A one-dimensional cluster A₃BC with contact forces

The real line holds three bosons A of mass 4, one particle B of mass 3 and one particle C of mass 4. H = Σpᵢ²/2mᵢ + Σgᵢⱼδ(xᵢ − xⱼ) over ten pairs (ħ = 1), where g(AA) = −1, g(AB) = −1, g(AC) = 0 and g(BC) = −2. Is A₃BC stable, and where is the bottom E of its spectrum?

Decimal bounds, including those on the margin of stability, are rounded outwards (lower ones down, upper ones up). Percentages come from the printed bounds.

A pair of reduced mass μ has the cusp exp(−κ|x|), with κ = −μg: κ(AA) = 1 × 2 = 2, κ(AB) = 1 × 12/7 = 12/7, κ(AC) = 0 × 2 = 0 and κ(BC) = 2 × 12/7 = 24/7. So A₂ is bound at −½ × 2 × 1 = −1, AB is bound at −½ × 12/7 × 1 = −6/7 and BC is bound at −½ × 24/7 × 2 = −24/7.

Hall–Post: the internal kinetic energy is the sum of the pairs' relative ones with weights (mᵢ + mⱼ)/19, and each weight divides that pair's energy. That gives E ≥ −3 × 1/(8/19) − 3 × (6/7)/(7/19) − (24/7)/(7/19) = −1311/56 ≥ −23.4108.

Barta: E is at least the least Hψ/ψ of any positive ψ. The product ψ of the ten cusps cancels every δ, and decays in each gap at the rate a = Σκ of the pairs spanning it. With vᵢ = −∂ᵢ ln ψ/mᵢ, the ten orderings up to reflection have
ordering | a | v | Hψ/ψ = −Σ½mv² | probability, rounded to sum to 1
AAABC | 40/7, 52/7, 36/7, 24/7 | −10/7, −3/7, 4/7, 4/7, 6/7 | −346/49 | 0.2631
AAACB | 40/7, 52/7, 36/7, 60/7 | −10/7, −3/7, 4/7, −6/7, 20/7 | −922/49 | 0.1053
AABAC | 40/7, 52/7, 64/7, 24/7 | −10/7, −3/7, −4/7, 10/7, 6/7 | −514/49 | 0.1480
AABCA | 40/7, 52/7, 64/7, 40/7 | −10/7, −3/7, −4/7, 6/7, 10/7 | −514/49 | 0.0888
AACAB | 40/7, 52/7, 76/7, 60/7 | −10/7, −3/7, −6/7, 4/7, 20/7 | −922/49 | 0.0499
AACBA | 40/7, 52/7, 76/7, 40/7 | −10/7, −3/7, −6/7, 12/7, 10/7 | −706/49 | 0.0748
ABAAC | 40/7, 76/7, 64/7, 24/7 | −10/7, −12/7, 3/7, 10/7, 6/7 | −706/49 | 0.1013
ABACA | 40/7, 76/7, 64/7, 40/7 | −10/7, −12/7, 3/7, 6/7, 10/7 | −706/49 | 0.0608
ACAAB | 40/7, 64/7, 76/7, 60/7 | −10/7, −6/7, −3/7, 4/7, 20/7 | −922/49 | 0.0405
BAAAC | 60/7, 76/7, 64/7, 24/7 | −20/7, −4/7, 3/7, 10/7, 6/7 | −922/49 | 0.0675
The least value, in AAACB, AACAB, ACAAB and BAAAC, proves E ≥ −922/49 ≥ −18.8164. The probabilities go as 1/Πa, and averaging with their unrounded values gives E ≤ −1690/133 ≤ −12.7067.

The v need not be a gradient. Squaring ∂ᵢ + mᵢvᵢ proves E ≥ −max Σ½mv² whenever the separation speeds of two neighbours, before and after their exchange, add up to at least −2g: 2 for AA, 2 for AB, 0 for AC and 4 for BC. The optimum rounds to this, with v reversed and negated in mirror images.
ordering | v | Σ½mv²
AAABC | −1.71, −0.71, 0.29, 0.55, 1.74 | 13.53355
AAACB | −1.42, −0.42, 0.58, −0.49, 2.32 | 13.6122
AABAC | −1.69, −0.69, −0.29, 1.45, 1.15 | 13.64055
AABCA | −1.62, −0.62, −0.54, 1.18, 1.48 | 13.6206
AACAB | −1.34, −0.34, −0.6, 0.47, 2.4 | 13.6242
AACBA | −1.41, −0.41, −0.81, 1.47, 1.54 | 13.60915
ABAAC | −1.68, −1.26, 0.34, 1.34, 0.93 | 13.5784
ABACA | −1.59, −1.43, 0.49, 0.89, 1.3 | 13.56795
ACAAB | −1.21, −0.7, −0.44, 0.56, 2.4 | 13.5626
BAAAC | −2.28, −0.7, 0.3, 1.3, 0.79 | 13.5858
In AAACB, for instance, AA has 2 × 1 = 2, AC has −1.07 + 1.07 = 0 with AACAB and CB has 2.81 + 1.19 = 4 with AAABC. Hence E ≥ −13.64055.

For an upper bound, let the rate in a gap depend freely on the two groups that it separates: a = 6.1 for A–A₂BC, 7.6 for B–A₃C, 4.8 for C–A₃B, 8.2 for A₂–ABC, 10.6 for AB–A₂C, 9.6 for AC–A₂B and 6.4 for BC–A₃.
ordering | probability | v | Σ½mv² | contacts Σga
AAABC | 0.1872 | −1.525, −0.525, 0.45, 8/15, 1.2 | 8.914 | −6.1 − 8.2 − 6.4 − 9.6 = −30.3
AAACB | 0.1183 | −1.525, −0.525, 0.45, −0.3, 38/15 | 15.41 | −6.1 − 8.2 − 15.2 = −29.5
AABAC | 0.1248 | −1.525, −0.525, −7/15, 1.2, 1.2 | 11.29 | −6.1 − 8.2 − 9.6 = −23.9
AABCA | 0.0982 | −1.525, −0.525, −7/15, 0.875, 1.525 | 11.71 | −6.1 − 8.2 − 19.2 = −33.5
AACAB | 0.0714 | −1.525, −0.525, −0.6, 0.75, 38/15 | 16.67 | −6.1 − 7.6 = −13.7
AACBA | 0.0890 | −1.525, −0.525, −0.6, 1.5, 1.525 | 13.95 | −6.1 − 21.2 − 6.1 = −33.4
ABAAC | 0.0966 | −1.525, −1.5, 0.25, 1.2, 1.2 | 13.91 | −6.1 − 10.6 − 9.6 = −26.3
ABACA | 0.0760 | −1.525, −1.5, 0.25, 0.875, 1.525 | 14.33 | −6.1 − 10.6 = −16.7
ACAAB | 0.0610 | −1.525, −0.875, −0.25, 0.75, 38/15 | 17.06 | −10.6 − 7.6 = −18.2
BAAAC | 0.0775 | −38/15, −0.75, 0.25, 1.2, 1.2 | 16.64 | −7.6 − 10.6 − 9.6 = −27.8
The unrounded entries give E ≤ −13.2139, and sums of 3, 8 and 24 such functions, with identical particles told apart and then symmetrized, give −13.2692, −13.3358 and −13.3544 (3.5 s).

Against E ≤ −13.3544, relative gaps are 75% for Hall–Post, 41% for Barta and 1.8% for the unrounded v, whose bound is −13.5930 (30 ms). Uncertified, the optimum's multipliers (and the trial state) give probability 0.139 (0.166) to AAABC, 0.139 (0.120) to AAACB and 0.115 (0.118) to AABAC, the trial state's three likeliest orderings, while ⟨δ⟩ is 3.28 (3.29) for AA, 3.22 (3.12) for AB, 2.08 (2.25) for AC and 3.84 (3.73) for BC.

The same bound on the fragments gives thresholds of at least −9.2809 for C + A₃B, at least −7.6423 for A + A₂BC, −52/7 for BC + A₃, at least −5.5726 for A₂ + ABC, at least −4.0001 for B + A₃C, at least −3.6176 for AC + A₂B and at least −1.8573 for AB + A₂C. So A₃BC is stable, by at least 4.0735, or about 31% of |E|.